The transverse-field Ising model on a polyhedron of 10 triangles, 5 quadrilaterals and 2 pentagons, at Γ = 1.5

With Pauli matrices on 15 sites, H = C − Γ Σ Xᵢ and C = Σ J ZᵢZⱼ over 30 bonds:
J = 1 on the path 1–2–…–6, 1–5, 1–15, 2–13, 3–11, 4–9, 6–9, 6–15, 7–8, 7–14, 8–10, 9–11, 10–12, 11–13, 12–14, 13–15
J = −1 on 6–7, 6–8, 7–15, 8–9, 9–10, 10–11, 11–12, 12–13, 13–14, 14–15
Bound the lowest energy E₀.

Bounds are rounded outwards (lower ones down, upper ones up), and the values g(b) are rounded down before they are summed. Errors come from the printed bounds.

C is least, −16, in 50 configurations, such as {1,2,4,6,7,11,12} down, which frustrates 1–2, 6–8, 7–15, 8–10, 10–11, 12–13, 13–15. So −16 − 15×1.5 = −38.5 ≤ E₀ ≤ −22.5, the energy with every X = 1. Give each site half of its bonds' energy, of size at most ½Σ|J|. Xᵢ anticommutes with that, so E₀ ≥ −5×√(1.5² + 1.5²) − 5×√(1.5² + 2²) − 5×√(1.5² + 2.5²) ≥ −37.684. That ignores frustration. Sharing out only 0.45C, and bounding the rest by C's minimum, E₀ ≥ −0.55×16 − 5×√(1.5² + 0.675²) − 5×√(1.5² + 0.9²) − 5×√(1.5² + 1.125²) ≥ −35.146.

No off-diagonal element is positive, so E₀ ≥ min Hψ/ψ over configurations, for any ψ > 0 (Barta). Take ψ = r^(C/2) with r = 0.786. If flipping site i raises C by 2bᵢ, then Hψ/ψ = Σ g(bᵢ) with g(b) = −b/2 − 1.5×0.786ᵇ, which is at least −2.95 at b = 5, −2.573 at 4, −2.229 at 3, −1.927 at 2, −1.679 at 1, −1.5 at 0, −1.409 at −1, −1.428 at −2, −1.59 at −3, −1.931 at −4, −2.501 at −5. The worst configuration at 7 of the 22 values of C:
C | configurations | down spins of the worst | Hψ/ψ
−16 | 50 | {1,2,4,6,7,11,12} | g(5) + g(4) + 5g(3) + 2g(2) + 4g(1) + 2g(0) ≥ −30.238
−14 | 100 | {1,4,6,7,11,12} | g(5) + g(4) + 5g(3) + 2g(2) + 2g(1) + 2g(0) + 2g(−1) ≥ −29.698
−12 | 250 | {1,2,4,6,7,8,10,11,12} | 2g(5) + g(4) + 3g(3) + 5g(1) + 2g(0) + 2g(−2) ≥ −29.411
−2 | 4870 | {1,2,4,6,7,8,10,12} | g(5) + g(4) + 2g(3) + 4g(1) + g(0) + 2g(−1) + 2g(−2) + g(−4) + g(−5) ≥ −28.303
6 | 2220 | {1,3,6,9,11,13} | g(5) + 2g(3) + 3g(1) + 2g(−1) + 2g(−2) + g(−3) + 3g(−4) + g(−5) ≥ −28.003
12 | 580 | {2,7,8,10} | g(3) + 2g(2) + g(1) + 2g(−1) + 2g(−2) + 4g(−3) + g(−4) + 2g(−5) ≥ −26.729
30 | 2 | {7,8,10,12,14} | 5g(−3) + 5g(−4) + 5g(−5) ≥ −30.11
The other 15 values of C give at least −29.476, so Barta's bound is E₀ ≥ −30.238.

The eigenvector certifies −27.20356 ≤ E₀ ≤ −27.20355. It has mean X ≈ 0.78, and weight ≈ 0.15 on the 50 minima of C. Optimized Barta and Rayleigh bounds, with sizes counted after symmetry, and errors from that upper end relative to the 4.70355 that it gains below −22.5:
  log ψ ∝ C (1 parameter): −30.222 (64%) and −26.844 (7.6%)
  a weight per bond (5 parameters): −29.335 (45%) and −26.912 (6.2%)
  + ZᵢZⱼ at distance 2 (11 parameters, 0.2 s): −27.969 (16%) and −27.147 (1.2%)
  + all ZᵢZⱼ (15 parameters, 0.1 s): −27.709 (11%) and −27.185 (0.39%)
  + any function of each bᵢ (21 parameters, 0.3 s): −27.548 (7.3%) and −27.193 (0.22%)
Minimizing ⟨H⟩ subject only to ⟨O†O⟩ ≥ 0 needs no enumeration. It gives −28.130 (20%; 48 moments) with O spanned by 1 and single Paulis, −28.130 (20%; 131 moments) with bond ZZ too and −27.378 (3.7%; 1024 moments, 3 s) with all bond strings.

The two simple lower bounds at other fields, each retuned, with wC shared out among the sites and the rest bounded by C's minimum:
Γ | w | anticommutation ≥ | r | Barta ≥ | E₀ ≤
0.25 | 0.1 | −19.23 | 0.547 | −17.44 | −16.76
1 | 0.3 | −28.77 | 0.731 | −24.45 | −21.97
3 | 0.9 | −54.30 | 0.8678 | −49.92 | −47.28
10 | 1 | −153.09 | 0.9533 | −151.77 | −150.71